Testing a bound from the variance for a linear rotor in an axial field

(a) A linear rotor has H = L² + V with V = cos θ + 2 cos²θ, in units of its rotational constant. E₀ is its lowest energy with L_z = 2. Writing ψ = f(θ) sin²θ e^(2iϕ) turns H into −∇² + V on f, where ∇²f = f″ + 5f′ cot θ, with weight sin⁵θ, and V gains the constant 6. With c = cos θ ∈ [−1, 1] and the constant 6 included, V = 2c² + c + 6. The state f = 1 + c/4 has mean energy η and variance σ². Let C = η − σ. Prove or refute the claim E₀ ≥ C.
(b) As in (a), with V = 4 cos θ + 2 cos²θ (which becomes 2c² + 4c + 6).

Bounds are rounded outwards (lower ones down, upper ones up), energy variances are rounded up, and in the proof C is rounded towards E₀. Gaps and percentages come from the rounded numbers as printed.

(a) For f = 1 + c/4, (H − 6)f = c³/2 + 9c²/4 + 5c/2. Averaging over the normalized measure, ⟨cⁿ⁺²⟩/⟨cⁿ⟩ = (n + 1)/(n + 7) and odd moments vanish, so ⟨c²⟩ = 1/7, ⟨c⁴⟩ = 1/21 and ⟨c⁶⟩ = 5/231. Then
  ‖f‖² = ⟨c²/16 + c/2 + 1⟩ = 1/112 + 1 = 113/112
  (f, (H − 6)f) = ⟨c⁴/8 + 17c³/16 + 23c²/8 + 5c/2⟩ = 1/168 + 23/56 = 5/12
  ‖(H − 6)f‖² = ⟨c⁶/4 + 9c⁵/4 + 121c⁴/16 + 45c³/4 + 25c²/4⟩ = 5/924 + 121/336 + 25/28 = 4651/3696
so η = 6 + (5/12)/(113/112) = 2174/339 and σ² = (4651/3696)/(113/112) − (140/339)² < 1.08. Exactly, σ² = 1361089/1264131, so C = 2174/339 − √(1361089/1264131) < 5.38. Some point of the spectrum lies within σ of η, but it need not be the lowest.

For real W(θ), integrating ‖f′ + Wf‖² by parts gives H = A†A + U, with A = d/dθ + W and U = V + div W − W², where div W = W′ + 5W cot θ. As A†A ≥ 0, E₀ ≥ inf U, and a number lies under U if the difference can be written with no negative term. With W = a sin θ, U = (a² + 2)c² + (6a + 1)c + 6 − a², and inf U is largest near a = −0.136. For W = −(1/4) sin θ,
  div W = −3c/2 and W² = 1/16 − c²/16
  U = 33c²/16 − c/2 + 95/16
  U − 47/8 = 33c²/16 − c/2 + 1/16 = (c − 1/4)² + 17c²/16 ≥ 0
so E₀ ≥ 47/8 > 5.87. That exceeds C, so the claim is true here. From above, E₀ ≤ η.

So 5.87 ≤ E₀ ≤ 6.42, a gap of 8.6% of the height above the bottom of the well (6.38). Numerically (uncertified) E₀ ≈ 6.257. On the same scale the lower bound misses it by 6.1%, and the upper by 2.6%. C ≈ 5.375 lies below the numerical E₀ by 14% of that scale. The next level in this sector is near 12.7, against η ≈ 6.41.

(b) For f = 1 + c/4, (H − 7)f = c³/2 + 3c² + 21c/4 − 1. Averaging over the normalized measure, ⟨cⁿ⁺²⟩/⟨cⁿ⟩ = (n + 1)/(n + 7) and odd moments vanish, so ⟨c²⟩ = 1/7, ⟨c⁴⟩ = 1/21 and ⟨c⁶⟩ = 5/231. Then
  ‖f‖² = ⟨c²/16 + c/2 + 1⟩ = 1/112 + 1 = 113/112
  (f, (H − 7)f) = ⟨c⁴/8 + 5c³/4 + 69c²/16 + 5c − 1⟩ = 1/168 + 69/112 − 1 = −127/336
  ‖(H − 7)f‖² = ⟨c⁶/4 + 3c⁵ + 57c⁴/4 + 61c³/2 + 345c²/16 − 21c/2 + 1⟩ = 5/924 + 19/28 + 345/112 + 1 = 17609/3696
so η = 7 + (−127/336)/(113/112) = 2246/339 and σ² = (17609/3696)/(113/112) − (127/339)² < 4.59. Exactly, σ² = 5792032/1264131, so C = 2246/339 − √(5792032/1264131) < 4.4849.

With W = a sin θ, U = (a² + 2)c² + (6a + 4)c + 6 − a², and inf U is largest near a = −0.535. For W = −(1/2) sin θ,
  div W = −3c and W² = 1/4 − c²/4
  U = 9c²/4 + c + 23/4
  U − 45/8 = 9c²/4 + c + 1/8 = (9/4)(c + 2/9)² + 1/72 ≥ 0
so E₀ ≥ 45/8 = 5.625. That exceeds C, so the claim is true here.

Upper bound. The mean energy of any trial state is at least E₀. Take f = 1 − 3c/5, so that f′ = (3/5) sin θ. Averaging over the normalized measure, ⟨cⁿ⁺²⟩/⟨cⁿ⟩ = (n + 1)/(n + 7) and odd moments vanish, so ⟨c²⟩ = 1/7 and ⟨c⁴⟩ = 1/21. Then
  norm = ⟨9c²/25 − 6c/5 + 1⟩ = 9/175 + 1 = 184/175
  kinetic = ⟨−9c²/25 + 9/25⟩ = −9/175 + 9/25 = 54/175
  potential = ⟨18c⁴/25 − 24c³/25 − 16c²/25 − 16c/5 + 6⟩ = 6/175 − 16/175 + 6 = 208/35
and E₀ ≤ (54/175 + 208/35)/(184/175) = 547/92 < 5.9457.

So 5.6250 ≤ E₀ ≤ 5.9457, a gap of 4.0% of the height above the bottom of the well (7.95). Numerically (uncertified) E₀ ≈ 5.94510. On the same scale the lower bound misses it by 4.0%, and the upper by 0.0075%. C ≈ 4.48485 lies below the numerical E₀ by 18% of that scale. The next level in this sector is near 12.6, against η ≈ 6.63.